The lowest level of charges 5 and 2 in a plane at R = 0.21, by local energies

In atomic units and in the 2D continuum, one electron has h = −∇²/2 − 5/r₁ − 2/r₂, with the two centres fixed 0.21 apart. Bound its lowest energy E.

Final and intermediate bounds are rounded outwards (lower ones down, upper ones up), with their coefficients and those of P rounded in the safe direction. Gaps come from the printed bounds.

1. The united atom. Giving the centres 5/7 and 2/7 of the kinetic energy makes h an average of two atoms of charge 7, whose lowest level here has n = 1/2: E ≥ −7²/(1/2) = −98.

2. Separation. Put ξ = (r₁ + r₂)/0.21, η = (r₂ − r₁)/0.21, x = (1 − η)/2 and ψ = (ξ + c)^σ·e^(βη − pξ)P(x), with σ = 1.47/(2p) − 1/2. Then hψ/ψ + 2p²/0.21² = (GP/P − f)/(2r₁r₂), where y = 1/(ξ + c),
f = σ[2pc + σ − 2(p(c² − 1) + c(σ − 1/2))y + (σ − 1)(c² − 1)y²] and GP = x(1 − x)(4(p² − β²)P + 4βP′ − P″) + (1 − 2x)((β − 0.63)P − (1/2)P′).
By Barta's inequality, P > 0 and GP ≥ P·max f prove that h is at least −2p²/R², with R the distance between the centres. P comes from the power series, and a polynomial is nonnegative on [0, 1] if its coefficients' running sums are.
At p = 1.2, σ = 1.47/2.4 − 1/2 = 0.1125, and c = 1 gives f ≤ 0.283 + 0.088y ≤ 0.327 for 0 < y ≤ 1/2.
With β = 0.6, P = 1 − 0.72x + 0.73x² has GP − 0.327P = 0.003 − 0.00096x + 0.41779x² + 2.8038x³ − 3.1536x⁴, with running sums 0.003, 0.00204, 0.41983, 3.22363, 0.07003.
So E ≥ −2·1.2²/0.21² = −3200/49 ≥ −65.307.
At p = 1.165, σ = 1.47/2.33 − 1/2 ≈ 0.13090, and c = 1.1 gives f ≤ 0.3527 + 0.0423y − 0.0238y² ≤ 0.3675 for 0 < y ≤ 1/2.1.
With β = 0.5, P = 1 − 0.995x + 0.732x² − 0.215x³ + 0.128x⁴ has GP − 0.3675P = 0.0029125x − 0.0000255x² + 0.0009928x³ + 0.0482517x⁴ + 0.5283927x⁵ − 0.5668992x⁶, with running sums 0, 0.0029125, 0.002887, 0.0038798, 0.0521315, 0.5805242, 0.013625.
So E ≥ −2·1.165²/0.21² = −54289/882 ≥ −61.553.
At p = 1.1623, σ = 1.47/2.3246 − 1/2 ≈ 0.13237, and c = 1.13 gives f ≤ 0.36523 + 0.02478y − 0.03180y² ≤ 0.37006 for 0 < y ≤ 1/2.13.
With β = 0.6, P = 1 − 0.8002x + 0.541x² − 0.0958x³ + 0.0884x⁴ + 0.0172x⁵ + 0.0156x⁶ has GP − 0.37006P = 0.00004 + 0.000213172x − 0.000234501032x² + 0.000627580592x³ + 0.000561042112x⁴ + 0.001508510472x⁵ + 0.292410984608x⁶ − 0.230046024256x⁷ − 0.061834736496x⁸, with running sums 0.00004, 0.000253172, 0.000018670968, 0.00064625156, 0.001207293672, 0.002715804144, 0.295126788752, 0.065080764496, 0.003246028.
So E ≥ −2·1.1623²/0.21² ≥ −61.268.

3. The reverse inequality. If GP ≤ fP everywhere, ψ is a trial state with energy at most −2p²/0.21². With c = 1.13, p = 1.1575 gives f ≥ 0.371347 + 0.024824y − 0.032333y² ≥ 0.37134.
With β = 0.6, P = 1 − 0.80268x + 0.52409x² − 0.10469x³ + 0.07584x⁴ + 0.00864x⁵ + 0.0091x⁶ + 0.00194x⁷ has GP − 0.37134P = −0.0000094088x − 0.0000086036x² + 0.00000183785x³ − 0.0001773211x⁴ − 0.00006348835x⁵ + 0.000184286x⁶ − 0.0018177561x⁷ − 0.060537251x⁸ − 0.0076032965x⁹, with running sums 0, −0.0000094088, −0.0000180124, −0.00001617455, −0.00019349565, −0.000256984, −0.000072698, −0.0018904541, −0.0624277051, −0.0700310016.
So E ≤ −2·1.1575²/0.21² ≤ −60.762.

Result: −61.268 ≤ E ≤ −60.762. Relative to the trial state's total binding, 60.762, the gaps are 61.3% (united atom), 7.5% (P of degree 2), 1.3% (P of degree 4) and 0.83% (P of degree 6). Numerical separation gives −61.157 (uncertified), 0.111 above the lower bound and 0.395 below the upper. At p = 1.1623, the best functions of ξ and η would have max f ≈ 0.369928 and min GP/P ≈ 0.372117 (uncertified), where the proof has 0.37006 for both.
With the centres' own energy 10/0.21, the total lies between −13.649 and −13.142, at least 36.351 above the separated limit −50.

Second case. One electron has h = −∇²/2 − 5/r₁ − 2/r₂, with the two centres fixed 0.31 apart.

1. The united atom. As in the last case.

2. Separation. Put ξ = (r₁ + r₂)/0.31, η = (r₂ − r₁)/0.31, x = (1 − η)/2 and ψ = (ξ + c)^σ·e^(βη − pξ)P(x), with σ = 2.17/(2p) − 1/2. Then hψ/ψ + 2p²/0.31² = (GP/P − f)/(2r₁r₂), where y = 1/(ξ + c),
f = σ[2pc + σ − 2(p(c² − 1) + c(σ − 1/2))y + (σ − 1)(c² − 1)y²] and GP = x(1 − x)(4(p² − β²)P + 4βP′ − P″) + (1 − 2x)((β − 0.93)P − (1/2)P′).
At p = 1.75, σ = 2.17/3.5 − 1/2 = 0.12, and c = 1 gives f ≤ 0.435 + 0.092y ≤ 0.481 for 0 < y ≤ 1/2.
With β = 1, P = 1 − 0.9x + 1.3x² has GP − 0.481P = 0.039 + 0.0799x + 3.1167x² + 7.568x³ − 10.725x⁴, with running sums 0.039, 0.1189, 3.2356, 10.8036, 0.0786.
So E ≥ −2·1.75²/0.31² = −61250/961 ≥ −63.736.
At p = 1.7, σ = 2.17/3.4 − 1/2 ≈ 0.13824, and c = 1 gives f ≤ 0.490 + 0.101y ≤ 0.541 for 0 < y ≤ 1/2.
With β = 1, P = 1 − 0.95x + 1.04x² + 0.15x³ has GP − 0.541P = 0.004 − 0.00255x + 0.05616x² + 9.65815x³ − 8.5494x⁴ − 1.134x⁵, with running sums 0.004, 0.00145, 0.05761, 9.71576, 1.16636, 0.03236.
So E ≥ −2·1.7²/0.31² = −57800/961 ≥ −60.146.
At p = 1.669, σ = 2.17/3.338 − 1/2 ≈ 0.15009, and c = 1.09 gives f ≤ 0.5687 + 0.0203y − 0.0239y² ≤ 0.5731 for 0 < y ≤ 1/2.09.
With β = 1.1, P = 1 − 0.807x + 0.643x² + 0.054x³ + 0.317x⁴ has GP − 0.5731P = 0.0004 + 0.0007457x + 0.003231792x² + 0.0002664x³ + 6.080235584x⁴ − 4.029489828x⁵ − 1.997811348x⁶, with running sums 0.0004, 0.0011457, 0.004377492, 0.004643892, 6.084879476, 2.055389648, 0.0575783.
So E ≥ −2·1.669²/0.31² ≥ −57.973.
At p = 1.657, σ = 2.17/3.314 − 1/2 ≈ 0.15480, and c = 1.09 gives f ≤ 0.5832 + 0.0200y − 0.0246y² ≤ 0.5873 for 0 < y ≤ 1/2.09.
With β = 1.1, P = 1 − 0.835x + 0.547x² − 0.072x³ + 0.137x⁴ + 0.076x⁵ + 0.072x⁶ has GP − 0.5873P = 0.0002 + 0.0010415x − 0.00042676x² + 0.003133272x³ + 0.008642976x⁴ − 0.009692236x⁵ + 2.390216044x⁶ − 1.949850384x⁷ − 0.442266912x⁸, with running sums 0.0002, 0.0012415, 0.00081474, 0.003948012, 0.012590988, 0.002898752, 2.393114796, 0.443264412, 0.0009975.
So E ≥ −2·1.657²/0.31² ≥ −57.142.

3. The reverse inequality. If GP ≤ fP everywhere, ψ is a trial state with energy at most −2p²/0.31². With c = 1.09, p = 1.651 gives f ≥ 0.59041 + 0.01984y − 0.02492y² ≥ 0.5904.
With β = 1.2, P = 1 − 0.6408x + 0.364x² − 0.0244x³ + 0.0653x⁴ + 0.0287x⁵ + 0.0172x⁶ + 0.0048x⁷ has GP − 0.5904P = −0.00012368x − 0.0003227232x² − 0.0004108608x³ − 0.0011965536x⁴ + 0.0018279188x⁵ − 0.0018901464x⁶ − 0.168852766x⁷ − 0.2276477296x⁸ − 0.0246873792x⁹, with running sums 0, −0.00012368, −0.0004464032, −0.000857264, −0.0020538176, −0.0002258988, −0.0021160452, −0.1709688112, −0.3986165408, −0.42330392.
So E ≤ −2·1.651²/0.31² ≤ −56.728.

Result: −57.142 ≤ E ≤ −56.728. Relative to the trial state's total binding, 56.728, the gaps are 72.8% (united atom), 12.4% (P of degree 2), 6.0% (P of degree 3), 2.2% (P of degree 4) and 0.73% (P of degree 6). Numerical separation gives −56.981 (uncertified). At p = 1.657, the best functions of ξ and η would have max f ≈ 0.58712 and min GP/P ≈ 0.59200 (uncertified), where the proof has 0.5873 for both.
With the centres' own energy 10/0.31, the total lies between −24.884 and −24.469, at least 25.116 above the separated limit −50.